Bounding H² instead of H: five Pauli strings on five qubits

Each site has a spin ½ with Pauli matrices X, Y, Z, and a string is a product of these. Enclose the lowest eigenvalue E₀ of
  (a) H = −2Z₁ − 2Y₁Y₂ + 3X₁Z₅ − 2X₂Z₄ + 2X₃Z₄
  (b) H = 2Z₁ + Y₁Y₂ − 3X₁Z₅ + 3X₂Z₄ + 3X₃Z₄
  (c) H = −3Z₁ − 2Y₁Y₂ − 3X₁Z₅ − 3X₂Z₄ − 2X₃Z₄

Bounds are rounded outwards (lower ones down, upper ones up). Percentages come from the rounded numbers as printed.

(a) A sum Σ aP of mutually anticommuting strings squares to Σ a², so it is at least −√(Σ a²). Splitting the terms into such groups,
  −2Z₁ − 2Y₁Y₂ + 3X₁Z₅ ≥ −√(4 + 4 + 9) = −√17
  −2X₂Z₄ + 2X₃Z₄ ≥ −4 (term by term)
and E₀ ≥ −4 − √17 ≥ −8.1232.

In H², only commuting pairs leave cross terms:
  2(−2Z₁)(−2X₂Z₄) = 8Z₁X₂Z₄
  2(−2Z₁)(2X₃Z₄) = −8Z₁X₃Z₄
  2(−2Y₁Y₂)(2X₃Z₄) = −8Y₁Y₂X₃Z₄
  2(3X₁Z₅)(−2X₂Z₄) = −12X₁X₂Z₄Z₅
  2(3X₁Z₅)(2X₃Z₄) = 12X₁X₃Z₄Z₅
  2(−2X₂Z₄)(2X₃Z₄) = −8X₂X₃
So H² = 25 + 8Z₁X₂Z₄ − 8Z₁X₃Z₄ − 8Y₁Y₂X₃Z₄ − 12X₁X₂Z₄Z₅ + 12X₁X₃Z₄Z₅ − 8X₂X₃.

Grouping again,
  8Z₁X₂Z₄ − 12X₁X₂Z₄Z₅ ≤ √(64 + 144) = 4√13
  −8Z₁X₃Z₄ − 8Y₁Y₂X₃Z₄ + 12X₁X₃Z₄Z₅ ≤ √(64 + 64 + 144) = 4√17
  −8X₂X₃ ≤ 8
Thus H² ≤ 33 + 4√13 + 4√17 and E₀ ≥ −7.9947.

For an upper bound, take these blocks side by side (unnormalized, with Z = 1 on ↑):
  5|↑↑↑⟩ − 6|↑↓↑⟩ − 4|↓↑↑⟩ + 2|↓↓↑⟩ on sites 1, 2 and 5, with ⟨Z₁⟩ = 41/81, ⟨X₂⟩ = −76/81, ⟨X₁Z₅⟩ = −64/81, ⟨Y₁Y₂⟩ = 28/81
  |↑↓⟩ + |↓↓⟩ on sites 3 and 4, with ⟨Z₄⟩ = ⟨X₃Z₄⟩ = −1
A term's mean is the product of its parts' means in the blocks. This gives ⟨H⟩ = −2·(41/81) − 2·(28/81) + 3·(−64/81) − 2·(−76/81)·(−1) + 2·(−1) = −644/81 ≤ −7.9506.

Hence −7.9947 ≤ E₀ ≤ −7.9506, a gap of 0.55% of the trial energy's depth below the spectrum's mean (at 0). Numerically (uncertified) E₀ ≈ −7.9517, so the lower bound has 98% of the slack.

(b) Grouping the terms,
  2Z₁ + Y₁Y₂ − 3X₁Z₅ ≥ −√(4 + 1 + 9) = −√14
  3X₂Z₄ + 3X₃Z₄ ≥ −6 (term by term)
and E₀ ≥ −6 − √14 ≥ −9.7417.

The cross terms are
  2(2Z₁)(3X₂Z₄) = 12Z₁X₂Z₄
  2(2Z₁)(3X₃Z₄) = 12Z₁X₃Z₄
  2(Y₁Y₂)(3X₃Z₄) = 6Y₁Y₂X₃Z₄
  2(−3X₁Z₅)(3X₂Z₄) = −18X₁X₂Z₄Z₅
  2(−3X₁Z₅)(3X₃Z₄) = −18X₁X₃Z₄Z₅
  2(3X₂Z₄)(3X₃Z₄) = 18X₂X₃
So H² = 32 + 12Z₁X₂Z₄ + 12Z₁X₃Z₄ + 6Y₁Y₂X₃Z₄ − 18X₁X₂Z₄Z₅ − 18X₁X₃Z₄Z₅ + 18X₂X₃.

Grouping again,
  12Z₁X₂Z₄ − 18X₁X₂Z₄Z₅ ≤ √(144 + 324) = 6√13
  12Z₁X₃Z₄ + 6Y₁Y₂X₃Z₄ − 18X₁X₃Z₄Z₅ ≤ √(144 + 36 + 324) = 6√14
  18X₂X₃ ≤ 18
Thus H² ≤ 50 + 6√13 + 6√14 and E₀ ≥ −9.6997.

For an upper bound, take these blocks side by side:
  |↑↑⟩ + 2|↓↑⟩ on sites 1 and 5, with ⟨Y₁⟩ = 0, ⟨Z₁⟩ = −3/5, ⟨X₁Z₅⟩ = 4/5
  |↑⟩ + |↓⟩ on site 2, with ⟨X₂⟩ = 1, ⟨Y₂⟩ = 0
  |↑↓⟩ + |↓↓⟩ on sites 3 and 4, with ⟨Z₄⟩ = ⟨X₃Z₄⟩ = −1
This gives ⟨H⟩ = 2·(−3/5) − 3·(4/5) + 3·(−1) + 3·(−1) = −48/5 = −9.6.

Hence −9.6997 ≤ E₀ ≤ −9.6, a gap of 1.0% of the trial energy's depth below the spectrum's mean (at 0). Numerically E₀ ≈ −9.6808, so the upper bound has 81% of the slack.

(c) Grouping the terms,
  −3Z₁ − 2Y₁Y₂ − 3X₁Z₅ ≥ −√(9 + 4 + 9) = −√22
  −3X₂Z₄ − 2X₃Z₄ ≥ −5 (term by term)
and E₀ ≥ −5 − √22 ≥ −9.6905.

The cross terms are
  2(−3Z₁)(−3X₂Z₄) = 18Z₁X₂Z₄
  2(−3Z₁)(−2X₃Z₄) = 12Z₁X₃Z₄
  2(−2Y₁Y₂)(−2X₃Z₄) = 8Y₁Y₂X₃Z₄
  2(−3X₁Z₅)(−3X₂Z₄) = 18X₁X₂Z₄Z₅
  2(−3X₁Z₅)(−2X₃Z₄) = 12X₁X₃Z₄Z₅
  2(−3X₂Z₄)(−2X₃Z₄) = 12X₂X₃
So H² = 35 + 18Z₁X₂Z₄ + 12Z₁X₃Z₄ + 8Y₁Y₂X₃Z₄ + 18X₁X₂Z₄Z₅ + 12X₁X₃Z₄Z₅ + 12X₂X₃.

Grouping again,
  18Z₁X₂Z₄ + 18X₁X₂Z₄Z₅ ≤ √(324 + 324) = 18√2
  12Z₁X₃Z₄ + 8Y₁Y₂X₃Z₄ + 12X₁X₃Z₄Z₅ ≤ √(144 + 64 + 144) = 4√22
  12X₂X₃ ≤ 12
Thus H² ≤ 47 + 18√2 + 4√22 and E₀ ≥ −9.5508.

For an upper bound, start from the uniform mixture with Z₁ = X₂Z₄ = X₃Z₄ = 1. With c = cos θ and s = sin θ, U = exp(iθG/2) has U†PU = cP + i·sPG if P anticommutes with G. Apply U in turn for
  G = Y₁Z₅, c₁ = 21/29, s₁ = −20/29
  G = Y₁Z₂Z₄, c₂ = 24/25, s₂ = −7/25
Only products of the fixed strings have nonzero means in the starting state, so ⟨Z₁⟩ = c₁c₂ = 504/725, ⟨Y₁Y₂⟩ = −s₂ = 7/25, ⟨X₁Z₅⟩ = −s₁c₂ = 96/145, ⟨X₂Z₄⟩ = c₂ = 24/25, ⟨X₃Z₄⟩ = 1. This gives ⟨H⟩ = −3·(504/725) − 2·(7/25) − 3·(96/145) − 3·(24/25) − 2 = −6896/725 ≤ −9.5117.

Hence −9.5508 ≤ E₀ ≤ −9.5117, a gap of 0.41% of the trial energy's depth below the spectrum's mean (at 0). Numerically E₀ ≈ −9.5137, so the lower bound has 95% of the slack.